Weighted clusters for the spin-1/2 J–Q model on the square-octagon lattice with centred squares, J = (1, 1, 1), Q = 5

Spins 1/2 sit on the infinite square-octagon lattice with centred squares. Its 2D cell has five sites (A1 to A4, B), and A3(0,−1) is A3 shifted by (0,−1) cells. Each cell's ten bonds form three symmetry classes:
class 1, J₁ = 1: A1–A2, A1–A4, A2–A3, A3–A4 (making squares)
class 2, J₂ = 1: A1–A3(0,−1), A2–A4(1,0) (making dimers)
class 3, J₃ = 1: A1–B, A2–B, A3–B, A4–B (spokes, making four-arm stars)
H = Σ J Sᵢ·Sⱼ − Q Σ R counts each bond once, with Q = 5 and ħ = 1. Each cell has a term R on the ring A1–A2–A3–A4. On a ring 1–2–3–4, R = Π₁₂Π₃₄ + Π₁₄Π₂₃, with the singlet projector Πᵢⱼ = 1/4 − Sᵢ·Sⱼ. Bound the ground-state energy per site, e.

Bounds are rounded outwards (lower ones down, upper ones up). Gaps and percentages come from the printed numbers.

Let c₁, c₂, c₃ be the means of ⟨S·S⟩ over each class and r that of ⟨R⟩ over the rings. Then e = 0.8 c₁ + 0.4 c₂ + 0.8 c₃ − r. One bond has S·S = −3/4, 1/4 at total spin 0, 1, with levels −0.75, 0.25. R lies between 0 and 3/2. Term by term, e ≥ −2 × 0.75 − (1/5) × 7.5 = −3.0000.

Any state bounds e from above. These repeat a unit along the given cell vectors, perhaps with commuting or disjoint gates on top, so that interval arithmetic can evaluate them on the infinite lattice.
optimized unit | repeated by | e ≤
ten unentangled spins | (1,1) (1,−1) | −0.8071
one 10-site cluster | (1,1) (1,−1) | −1.9010
two 10-site clusters joined by five 4-site gates | (2,−2) (1,1) | −1.9027

For Anderson's cluster bound, spread one cell's total couplings, 4 for c₁, 2 for c₂, 4 for c₃ and −5 for r, over the matching terms in a cluster, to make an operator W. Averaged over its symmetry copies, ⟨W⟩ = 5e in the ground state, so e ≥ λ/5 for its lowest eigenvalue λ. The weights can be tuned, and other terms added with weights that cancel over equivalent places, since neither changes that average. These are five of 38 clusters tried with tuned weights, each the best trade-off of bound and simplicity in its size range, except III, picked as a weaker contrast:
I, A1 with its four neighbours and two further sites: A1, B, A3(0,−1), A3, A1(0,1), A2, A4
II, B with its four neighbours and four further sites: B, A1, A2, A3, A4, A1(0,1), A2(−1,0), A3(0,−1), A4(1,0)
III, a class-1 bond with four of its five neighbours and four further sites: A1, A2, A3, A4, A3(0,−1), A4(1,0), A1(1,0), A2(0,−1), B(1,0), B(0,−1)
IV, B with its four neighbours and eight further sites: B, A1, A2, A3, A4, A1(0,1), A2(−1,0), A3(0,−1), A4(1,0), B(1,0), B(−1,0), B(0,1), B(0,−1)
V, B with its four neighbours and ten further sites: B, A1, A3, A2, A4, A1(0,1), A3(0,−1), A2(−1,0), A4(1,0), B(1,0), B(−1,0), A1(1,0), A1(−1,0), A3(1,0), A3(−1,0)

The table has certified lower bounds on e, with the number of free weights in brackets. The gap is from a row's best bound to the best trial state's energy, relative to 1.7777, that state's depth below the infinite-temperature energy −0.125.
cluster | sites | bonds by class | equal weights | tuned weights | added pair terms | added four-site terms | gap | seconds
I | 7 | 4+2+4 | −1.9112 | −1.9104 (1) | −1.9094 (2) | −1.9094 (4) | 0.38% | <0.1
II | 9 | 4+4+4 | −1.9093 | none free | none free | none free | 0.37% | <0.1
III | 10 | 6+2+4 | −2.1126 | −2.0095 (4) | −2.0081 (9) | −2.0075 (37) | 5.9% | 0.8
IV | 13 | 4+4+8 | −2.2042 | −1.9093 (1) | −1.9093 (2) | none free | 0.37% | 1
V | 15 | 8+4+10 | −2.0251 | −1.9057 (5) | −1.9052 (14) | not run | 0.14% | 17
On V, tuned weights close 98% of the gap from −2.0251 and added pair terms 0.41%. The 9 sites of II beat the 10 of III by 0.0982.

Number the sites of I from 1 to 7. Each row's terms share its weight evenly.
for | terms | equal weight | mean in a ground state of that W | tuned weight
c₁ | 1–6, 1–7, 4–6, 4–7 | 4 | −0.498 | 4
c₂ | 1–3, 4–5 | 2 | −0.058 | 2
c₃ | 1–2, 2–4 | 2 | 0.046 | 2.04
c₃ | 2–6, 2–7 | 2 | −0.049 | 1.96
r | 1–6–4–7 | −5 | 1.489 | −5
Equal weights let c₃ be −0.049 on 2–6 but 0.046 on the equivalent 1–2. Tuning gives these two terms the weights 0.98 and 1.0, and both means become −0.0003 in a mixture of the tuned W's lowest states. For total Sᶻ = 1/2, 3/2, 5/2, 7/2, W's lowest levels are −9.5521, −9.5517, −0.4121, 2.5000. With these rounded weights, interval Cholesky factorization proves W ≥ −9.5522, so e ≥ −1.9105. The table's −1.9104 comes from a separate certificate, with the weights tuned to seven decimals.

That optimum still tells apart operators that the lattice makes equivalent. Added terms equalize the set below.
added terms | mean beforehand | weight
S·S on 1–4 | 0.249 | −7.77
S·S on 6–7 | 0.250 | 7.77
The five earlier weights are now 4, 2, 2.03, 1.97, −5. With this rounding, W ≥ −9.5471, so e ≥ −1.9095, a gain of 0.001. The table's −1.9094 comes from a separate certificate, with the weights tuned to seven decimals.

The best lower bound is the table's entry for V with added pair terms, whose certificate isn't printed. So −1.9052 ≤ e ≤ −1.9027, which is 1.0956 to 1.0981 below the unentangled state's −0.8071. Diagonalizing 20 sites with periods (2,0) (0,2) gives an uncertified −1.9050.
uncertified mean | optimum of cluster V | best trial state | difference × coefficient in e
c₁ | −0.4990 | −0.4994 | −0.0003
c₂ | −0.0265 | −0.0142 | 0.0049
c₃ | −0.0001 | 0.0000 | 0.0001
r | 1.4952 | 1.4976 | −0.0024
The last column adds up to 0.0023, which differs from cluster V's gap of 0.0025 owing to rounding.

Reusing cluster II, without added terms, at other values of Q gives these bounds, beside its uncertified means:
Q | e ≥ | c₁ | c₂ | c₃ | r
2 | −1.0214 | −0.49 | −0.11 | −0.002 | 1.45
3 | −1.3149 | −0.50 | −0.08 | −0.001 | 1.48
4 | −1.6115 | −0.50 | −0.06 | −0.0004 | 1.49
6 | −2.2079 | −0.50 | −0.04 | −0.0001 | 1.49
7 | −2.5068 | −0.50 | −0.03 | −0.0001 | 1.50
9 | −3.1054 | −0.50 | −0.03 | 0.00 | 1.50
Used as a trial state at another Q, the original ground state has energy e + (−0.2 r)(Q − 5), which can't be below that row's bound. Since e ≤ −1.9027, Q = 3 gives r ≥ (−1.3149 + 1.9027)/0.4 ≥ 1.469.